Sharing out the kinetic energy in Li₂H₆¹¹⁺ as a staggered trigonal dumbbell

Nucleus 1 (charge 3) is at (0,0,0.25); nucleus 2 (charge 3) is at (0,0,−0.25); nuclei 3–5 (charge 1) are at height z = 0.5, 0.3 from the z axis, at azimuths 0°, 120° and 240°; nuclei 6–8 (charge 1) are at height z = −0.5, 0.3 from the z axis, at azimuths 60°, 180° and 300°. They are held fixed. An electron in ℝ³, at distances r₁, …, r₈ from them, has H = −½Δ − 3/r₁ − 3/r₂ − 1/r₃ − … − 1/r₈ in atomic units. How well do fragments of fewer than 8 nuclei bound its ground energy E from below?

Bounds are rounded outwards (lower ones down, upper ones up). Gaps, and the percentages of them closed, come from the printed bounds.

The point group D₃d makes the sites within {1,2} and {3–8} equivalent. The distances are
site | to 1 | to 2 | to 3 | to 4 | to 5 | to 6 | to 7 | to 8
1 | 0 | 0.5 | 0.391 | 0.391 | 0.391 | 0.808 | 0.808 | 0.808
3 | 0.391 | 0.808 | 0 | 0.520 | 0.520 | 1.04 | 1.17 | 1.04

If H is an average of Hamiltonians with charges on fewer sites, E is at least the average of their ground energies, since H's ground state is a trial state for each of these fragments. If each fragment's weight is shared among its images under D₃d, it's enough to match the total charges 6 on {1,2} and 6 on {3–8}. Single atoms do best with charge 12 each and the weights 1/2 and 1/2, which gives E ≥ −72. For more sites, a search with linear programs picks weights, and charges in steps of 0.5. Beyond pairs it skips some sets of sites, favouring the most spread out. Pairs are certified in spheroidal coordinates, larger fragments by Birman–Schwinger.

With nearest-neighbour pairs:
−½Δ − 6/r₁ − 6/r₃ (sites 0.391 apart) ≥ −36.90, weight 1
Its images average to H, so E ≥ −36.90.

With all pairs:
−½Δ − 6/r₁ − 6/r₆ (sites 0.808 apart) ≥ −26.41, weight 1
Its images average to H, so E ≥ −26.41.

With triples:
−½Δ − 3/r₁ − 4.5/r₂ − 3.5/r₃ (sites 0.5, 0.391, 0.808 apart) ≥ −22.79, weight 5/16
−½Δ − 3.5/r₁ − 5/r₂ − 3.5/r₃ ≥ −26.13, weight 1/16
−½Δ − 5/r₁ − 3.5/r₆ − 4/r₇ (sites 0.808, 0.808, 0.520 apart) ≥ −23.42, weight 5/8
The charges add up: (5/16)(7.5) + (1/16)(8.5) + (5/8)(5) = 6 on {1,2}; (5/16)(3.5) + (1/16)(3.5) + (5/8)(7.5) = 6 on {3–8}. So E ≥ −(5/16)(22.79) − (1/16)(26.13) − (5/8)(23.42) ≥ −23.40.

With quadruples:
−½Δ − 3/r₁ − 3/r₂ − 3/r₃ − 3/r₇ (sites 0.5, 0.391, 0.808, 0.808, 0.391, 1.17 apart) ≥ −22.20, weight 1
Its images average to H, so E ≥ −22.20.

All 8 nuclei together, with 16 Sturmian shells each, give −21.753 ≤ E ≤ −21.741 in 3.0 s. Gaps are measured from −21.741.
fragments | site sets tried | lower | gap/(−E) | previous gap closed | added time
atoms | 2 | −72 | 231% | – | –
nearest-neighbour pairs | 1 | −36.90 | 70% | 70% | 0.2 s
all pairs | 6 | −26.41 | 21% | 69% | 0.7 s
triples | 6 | −23.40 | 7.6% | 64% | 13 s
quadruples | 9 | −22.20 | 2.1% | 72% | 17 s

By weight, the chosen pairs are 0.808 apart, against 0.734 over all 28 pairs. Searching again without one pair and its equivalents takes −26.41 to −28.08 for {1,6}. The pair bound lets each fragment choose its own state, with these uncertified moments:
state | ⟨−½Δ⟩ | ⟨1/r⟩ at 1,2 | ⟨1/r⟩ at 3–8
{1,6}, charges 6, 6 | 15.8 | 3.52 | 3.52
all 8 | 7.6 | 3.12 | 1.78
On average they pay 15.8 of kinetic energy for 42.2 of attraction, where the real state pays 7.6 for 29.3.